Casimir bounds for spins 1 on a gyroelongated square pyramid

All 9 sites have spin s = 1. H = Σ J Sᵢ·Sⱼ over 20 bonds:
J = 1 on the path 1–2–…–8, 1–4, 1–5, 1–6, 1–9, 2–6, 2–7, 2–9, 3–7, 3–8, 3–9, 4–8, 4–9, 5–8
Bound E₀, the lowest of its 19,683 energies, by splitting H into solvable pieces.

Bounds are rounded outwards (lower ones down, upper ones up). Gaps, the slack and its shares come from the printed numbers.

If H is a sum of pieces, E₀ is at least the sum of their lowest eigenvalues. S(A) sums the spins on the sites A, so S(A)² = Σ s(s+1) + 2Σ Sᵢ·Sⱼ. Two such spins of sizes a and b, coupled to c (written a ⊗ b → c), have S(A)·S(B) = [c(c+1) − a(a+1) − b(b+1)]/2. Images are under the 8 symmetries generated by (2 4)(5 6)(7 8) and (1 2 3 4)(5 6 7 8).

Minimizing each bond, E₀ ≥ −20×1×(1 + 1) = −40. That would need S₁·S(2,4,5,6,9) = −5×2 = −10, below its minimum −6.

A star is a site with some of its neighbours. A linear program shares the couplings among stars:
  0.5 S₁·S(2,4,5,6,9) ≥ −0.5×1×(5 + 1) = −3; likewise S₂·S(1,3,6,7,9), S₃·S(2,4,7,8,9) and S₄·S(1,3,5,8,9)
  0.5 S₅·S(1,4,6,8) ≥ −0.5×1×(4 + 1) = −2.5; likewise S₆·S(1,2,5,7), S₇·S(2,3,6,8) and S₈·S(3,4,5,7)
  0.5 S₉·S(1,2,3,4) ≥ −0.5×1×(4 + 1) = −2.5
Pairs in several pieces get their full J: 2×0.5 = 1 on 1–2, 1–5, 1–9, 5–6 (and pairs equivalent by symmetry). So E₀ ≥ −4×3 − 4×2.5 − 2.5 = −24.5. No weights do better: ⟨Sᵢ·Sⱼ⟩ = −1.375 on 1–2, 1–4, 2–3, 3–4; −1 on 1–5, 1–6, 2–6, 2–7, 3–7, 3–8, 4–5, 4–8; −1.25 on 1–9, 2–9, 3–9, 4–9; −1.5 on 5–6, 5–8, 6–7, 7–8 obeys all such inequalities at this energy. But it makes S(1,2,9)² = 6 + 2×(−1.375 − 2×1.25) = −1.75, below its minimum 0.

Adding triangles:
  0.25 S₁·S(2,4) ≥ −0.25×1×(2 + 1) = −0.75; likewise S₂·S(1,3), S₃·S(2,4) and S₄·S(1,3)
  0.25 S(1,2,9)² ≥ 0; likewise S(1,4,9)², S(2,3,9)² and S(3,4,9)²
  0.5 S(1,5,6)² ≥ 0; likewise S(2,6,7)², S(3,7,8)² and S(4,5,8)²
Pairs in several pieces get their full J: 0.5 + 2×0.25 = 1 on 1–2; 2×0.5 = 1 on 1–9 (and pairs equivalent by symmetry). Subtract the squares' s(s+1) terms, 9×2 = 18. So E₀ ≥ −4×0.75 − 18 = −21. Bicliques such as S(1,3)·S(2,4,9) gain nothing.

S(A)², S(B)² and S(A)·S(B) commute, so mixed pieces are solvable too, bonded or not:
  (1/3) S₁·S(2,4,5,6,9) + (1/18) S(2,4,5,6,9)² is least at 1 ⊗ 3 → 2: (1/3)×(−4) + (1/18)×12 = −2/3 [4 images]
  (1/3) S₅·S(1,4,6,8) + (1/18) S(1,4,6,8)² is least at 1 ⊗ 3 → 2: (1/3)×(−4) + (1/18)×12 = −2/3 [4 images]
  (4/9) S₉·S(1,2,3,4) + (1/9) S(1,2,3,4)² is least at 1 ⊗ 2 → 1: (4/9)×(−3) + (1/9)×6 = −2/3
  −(2/9) S₉·S(5,6,7,8) + (1/18) S(5,6,7,8)² is least at 1 ⊗ 2 → 3: −(2/9)×2 + (1/18)×6 = −1/9
  −(2/9) S₁·S(3,7,8) + (1/18) S(3,7,8)² is least at 1 ⊗ 2 → 3: −(2/9)×2 + (1/18)×6 = −1/9 [4 images]
  −(1/3) S₅·S₇ ≥ −(1/3)×1×1 = −1/3; likewise S₆·S₈
Pairs in several pieces get their full J: 2×1/3 + 2/9 + 1/9 = 1 on 1–2; 2/9 + 2×1/9 − 2×2/9 = 0 on 1–3; 2×1/3 + 3×1/9 = 1 on 1–5, 5–6; 2×1/9 − 2/9 = 0 on 1–7, 5–9; 4/9 + 1/3 + 2×1/9 = 1 on 1–9; 3×1/9 − 1/3 = 0 on 5–7 (and pairs equivalent by symmetry). Subtract the squares' s(s+1) terms, (10/3)×2 = 20/3. So E₀ ≥ −4×2/3 − 4×2/3 − 2/3 − 1/9 − 4×1/9 − 2×1/3 − 20/3 = −125/9.

Any state's mean energy bounds E₀ from above. A collinear state with 2, 4, 5, 7 down frustrates 1–6, 1–9, 2–7, 3–8, 3–9, 4–5 and gives −14×1 + 6×1 = −8. In a coupled state Sᵢ acts as gᵢS(A) (projection theorem), with g = 1 at first. Joining A to B adds the energy K times the product S(A)·S(B), where K = Σ J gᵢgⱼ over the bonds between them:
  Align S(1,3) to 2: g = 1/2.
  Align S(2,4) to 2: g = 1/2.
  Align S(5,7) to 2: g = 1/2.
  Align S(6,8) to 2: g = 1/2.
  S(5,7) with S(6,8), 2 ⊗ 2 → 0: product (0 − 6 − 6)/2 = −6, K = 4×1×(1/2)×(1/2) = 1, energy −6.
  S(2,4) with S₉, 2 ⊗ 1 → 2: product (6 − 6 − 2)/2 = −1, K = 2×1×(1/2) = 1, energy −1; g scales by (6 − 1)/6 = 5/6 and 1/6.
  S(1,3) with S(2,4,9), 2 ⊗ 2 → 0: product (0 − 6 − 6)/2 = −6, K = 4×1×(5/12)×(1/2) + 2×1×(1/6)×(1/2) = 1, energy −6.
So E₀ ≤ −2×6 − 1 = −13, with S = 0.

method | certified E₀ | relative gap to −13.282
20 bonds | ≥ −40.000 | 201%
+ 159 stars | ≥ −24.500 | 84%
+ 12 triangles | ≥ −21.000 | 58%
+ 20 bicliques | ≥ −21.000 | 58%
16 pieces as above | ≥ −13.889 | 4.6%
best mixed pieces found (<0.1 s) | ≥ −13.834 | 4.2%
SDP, ⟨O†O⟩ ≥ 0 for O linear in the spins (8 moments, <0.1 s) | ≥ −17.334 | 31%
SDP, O quadratic (113 moments, 0.1 s) | ≥ −13.641 | 2.7%
collinear | ≤ −8.000 | 40%
coupled | ≤ −13.000 | 2.1%
diagonalization (blocks ≤ 750, 0.4 s) | −13.283 to −13.282 | 0

Uncertified ⟨Sᵢ·Sⱼ⟩, averaged over images, in the ground state (coupled state in brackets): −1.196 (−1.250) on 1–2, −0.089 (0.000) on 1–5, −0.500 (−0.500) on 1–9, −1.446 (−1.500) on 5–6. The last split's slack, −13.282 + 13.889 = 0.607, divides among its pieces by how far their means in that state (from unrounded correlations) exceed their minima:
piece | mean | minimum | share with images
(1/3) S₅·S(1,4,6,8) + (1/18) S(1,4,6,8)² | −0.613 | −2/3 | 35%
−(2/9) S₉·S(5,6,7,8) + (1/18) S(5,6,7,8)² | 0.01 | −1/9 | 20%
−(2/9) S₁·S(3,7,8) + (1/18) S(3,7,8)² | −0.085 | −1/9 | 17%
(1/3) S₁·S(2,4,5,6,9) + (1/18) S(2,4,5,6,9)² | −0.641 | −2/3 | 17%
−(1/3) S₅·S₇ | −0.312 | −1/3 | 7%
(4/9) S₉·S(1,2,3,4) + (1/9) S(1,2,3,4)² | −0.646 | −2/3 | 3%
Rounding makes the shares total 99%.

Diagonalization finds S = 0 for the ground state. It puts other total spins, led by 1, above −12.712, so at least 0.57 higher.